Extinction rate of a population with one-way infection and coalescence

Each site of an infinite chain is empty (0) or holds a particle (1). Strings of adjacent sites change as follows:
1 → 0 at rate 1
10 → 11 at rate 0.5
11 → 10 and 11 → 01 at rate 0.5 each
Bound the gap α above the empty state: the supremum of the rates at which the mean particle number decays exponentially from every finite start.

Bounds are rounded outwards (lower ones down, upper ones up). Percentages come from the printed bounds.

Let [w] count the occurrences of a pattern w, with * for any site, and let a prime denote the expected rate of change. Empty sites can be eliminated, as in [10] = [1] − [11]. Then
[1]′ = −0.5[1] − 1.5[11]
[11]′ = 0.5[1] − 3.5[11] + 0.5[1*1] − 1.5[111]
[111]′ = 0.5[11] + 0.5[1*1] − 6[111] + 0.5[1*11] − 1.5[1111]

Lower bounds. These equations need not close. It is enough to find a combination F, at least a multiple of the particle number, with F′ ≤ −γF in every finite configuration; then α ≥ γ.
- F = [1] has F′ = −0.5[1] − 1.5[11]. On the configurations 1, 11, 101, 111, 1001, 1011, 1101, 1111, −F′/F is 0.50, 1.25, 0.50, 1.50, 0.50, 1.00, 1.00, 1.63. In general −F′ − 0.5F = 1.5[11] ≥ 0, so α ≥ 0.5.
- F = 8[1] − 3[11] = 5[1] + 3[01] has F′ = −5.5[1] − 1.5[11] − 1.5[1*1] + 4.5[111]. On the configurations 1, 11, 101, 111, 1001, 1011, 1101, 1111, −F′/F is 0.69, 0.96, 0.78, 0.92, 0.69, 0.93, 0.93, 0.89. In general −F′ − 0.68F = 0.06[1] + 0.54[11] + 3[011] + 1.5[101] ≥ 0, so α ≥ 0.68.
- F = 4[1] − 2[11] + [111] = 3[1] + [010] has F′ = −3[1] + 1.5[11] − 0.5[1*1] − 3[111] + 0.5[1*11] − 1.5[1111]. On the configurations 1, 11, 101, 111, 1001, 1011, 1101, 1111, −F′/F is 0.75, 0.75, 0.81, 1.06, 0.75, 0.75, 0.80, 1.29. In general −F′ − 0.75F = 2.75[111] + 0.5[1010] + [1111] ≥ 0, so α ≥ 0.75.

Upper bounds. Ending the process once its particles span more than 3 sites only speeds the decay. The shapes 1, 11, 101, 111 then have the generator G = [[−1.5,0.5,0,0], [3,−3.5,0,0.5], [2,0,−3,0.5], [0,3,2,−5.5]]. The vector f = (16, 22, 19, 22) has −Gf = (13, 18, 14, 17) ≤ 0.819f, so α ≤ 0.819. Widths 2, 4, 6, 9, 12 with f optimized give 0.919, 0.783, 0.7708, 0.769648, 0.769621 (the last in 3 s).

An F with F′ ≥ −γF likewise gives α ≤ γ. Linear programs over the patterns up to each length, verified in integers, give:
length | α ≥ | α ≤ | seconds
1 | 0.500 | 2.00 | 0.1
2 | 0.697 | 1.00 | 0.1
3 | 0.7666 | 0.819 | 0.2
4 | 0.76935 | 0.782 | 0.2
5 | 0.769590 | 0.7730 | 0.2
6 | 0.769610 | 0.77058 | 0.3
8 | 0.769610 | 0.76971 | 5

So 0.769610 ≤ α ≤ 0.769621, a width of 0.0014% of the upper bound. Counts of single sites reach 65% of the upper bound.